Density-matrix conditions for a 10-site piece of the square lattice in the Hubbard model

The sites, with one orbital each, lie on a square grid:

 1   2       3   4
 5   6   7   8   9
        10

The 11 nearest-neighbour bonds are 1–2, 3–4, 5–6–7–8–9, 1–5, 2–6, 3–8, 4–9 and 7–10. The Hamiltonian is H = −t Σ hᵢⱼ + U Σ nᵢ↑nᵢ↓, where hᵢⱼ = Σσ (c†ᵢσ cⱼσ + h.c.) hops along a bond. Here t = 1 and U = 3, so energies are in units of t.

We bound E₀, the lowest energy of this finite lattice model with 10 electrons and any spin, by minimizing ⟨H⟩ under conditions that every two-electron density matrix obeys. The dual solutions are verified in interval arithmetic.

Bounds are rounded outwards (lower ones down, upper ones up, after a tiny safety margin that can shift even round values). Gaps, gains and their percentages come from the printed numbers.

The one-electron levels are ±2.358, ±2, ±1.199 and 0 (four times), so 10 free electrons leave an open shell, with four in the four orbitals at 0. The best determinant found, which breaks spin symmetry with |n↑ − n↓| up to 0.81, gives E₀ ≤ −5.933 and a Lanczos vector of spin 0 over 63,504 determinants gives E₀ ≤ −6.585, a correlation energy of 0.652.

Averaged over spin rotations and the eight permutations of the sites that preserve H, the one- and two-electron density matrices have 696 distinct entries, which fix ⟨H⟩ and are tied by ⟨Σnᵢ⟩ = 10 and ⟨c†c(Σnᵢ − 10)⟩ = 0. Condition D asks for ⟨A†A⟩ ≥ 0 for every combination A of products cc, which gives blocks of 55 singlet and 45 triplet pairs. Alone, it lets all 45 electron pairs take the ground state of two electrons with the one-body terms divided by 9. That energy is at least −0.4885 for a singlet and −0.4843 for a triplet, so E₀ ≥ 45×(−0.4885) = −21.9825. This puts 7.64 electrons in one orbital.

Q does the same for c†c†, and G for c†c less a constant, with 100 charge and 100 spin operators. T1 and T2 ask for ⟨A†A + AA†⟩ ≥ 0 with A made of ccc or of c†cc, in which three-electron terms cancel; T2 has 1000 spin-½ and 450 spin-3/2 operators. Symmetry splits the blocks further.

conditions | largest block | seconds | E₀ ≥ | gap/correlation energy
DQ | 23 | 0.5 | −8.256 | 256%
DG | 36 | 0.8 | −6.896 | 48%
DQG | 36 | 0.9 | −6.854 | 41%
DQG + T1 | 101 | 3.4 | −6.690 | 16%
DQG + T2 terms within a bond | 36 | 1.0 | −6.854 | 41%
DQG + T2 terms on any two sites | 98 | 2.0 | −6.767 | 28%
DQG + T1 + T2 | 308 | 55 | −6.652 | 10%

The optima found violate the missing conditions by these lowest eigenvalues, for A with a unit vector of coefficients over distinct products of spin orbitals.

optimum | Q (singlet, triplet) | G (charge, spin) | T1 (spin ½, 3/2) | T2 (spin ½, 3/2)
D | −3.9, −3.9 | −16, −31 | −4.0, −4.0 | −31, −31
DQ | imposed | −0.59, −0.34 | −0.14, −0.053 | −0.58, −0.44
DG | −0.051, −0.0084 | imposed | −0.068, −0.034 | −0.088, −0.051
DQG | imposed | imposed | −0.033, −0.030 | −0.079, −0.048
DQG + T1 | imposed | imposed | imposed | −0.036, −0.020

A most violated T2 operator at the DQG optimum has 0.1%, 76.5% and 23.4% of its weight on one, two and three sites. Of the 0.202 that T1 and T2 gain together, T1 alone brings 81% and T2 within bonds 0%. Taking one block out of DQG lowers its unrounded bound by 0.265 for G's spin block, 0.104 for G's charge block, 0.042 for D's singlets and 0.042 for Q's singlets, and by under 0.001 for D's triplets or Q's triplets. Some of the uncertified optimal moments compare with the symmetry-averaged trial state's as follows.

moment | DQ | DQG | all five | trial state
⟨n₁↑n₁↓⟩ | 0.059 | 0.093 | 0.098 | 0.098
⟨n₂↑n₂↓⟩ | 0.051 | 0.087 | 0.091 | 0.092
⟨n₆↑n₆↓⟩ | 0.058 | 0.109 | 0.119 | 0.123
⟨n₇↑n₇↓⟩ | 0.080 | 0.141 | 0.148 | 0.150
⟨n₁₀↑n₁₀↓⟩ | 0.051 | 0.076 | 0.082 | 0.088
⟨h₁₂⟩ | 0.972 | 0.920 | 0.917 | 0.914
⟨h₂₆⟩ | 0.785 | 0.799 | 0.800 | 0.809
⟨h₆₇⟩ | 0.828 | 0.871 | 0.848 | 0.805
⟨h₇,₁₀⟩ | 1.276 | 1.145 | 1.172 | 1.235
⟨S₁·S₂⟩ | −0.574 | −0.333 | −0.360 | −0.373
⟨S₂·S₆⟩ | −0.420 | −0.273 | −0.295 | −0.313
⟨S₆·S₇⟩ | −0.365 | −0.194 | −0.180 | −0.157
⟨S₇·S₁₀⟩ | −0.769 | −0.355 | −0.346 | −0.371
natural occupation 4 | 1.000 | 1.000 | 1.000 | 1.000
natural occupation 5 | 1.000 | 1.000 | 1.000 | 1.000
natural occupation 6 | 1.000 | 1.000 | 1.000 | 1.000
natural occupation 7 | 1.000 | 1.000 | 0.999 | 1.000

As U varies, the first three rungs give these lower bounds.

U | best determinant | trial spin | E₀ ≤ | DQ | DG | DQG | last gap/correlation energy
−4 | −24.848 | 0 | −25.651 | −180.001 | −26.079 | −25.988 | 42%
1 | −9.140 | 0 | −9.261 | −9.745 | −9.346 | −9.331 | 58%
2 | −7.376 | 0 | −7.769 | −8.895 | −7.977 | −7.947 | 45%
4 | −4.848 | 0 | −5.651 | −7.741 | −6.034 | −5.988 | 42%
8 | −2.661 | 0 | −3.457 | −6.326 | −3.922 | −3.887 | 54%
16 | −1.363 | 0 | −1.866 | −4.782 | −2.246 | −2.228 | 72%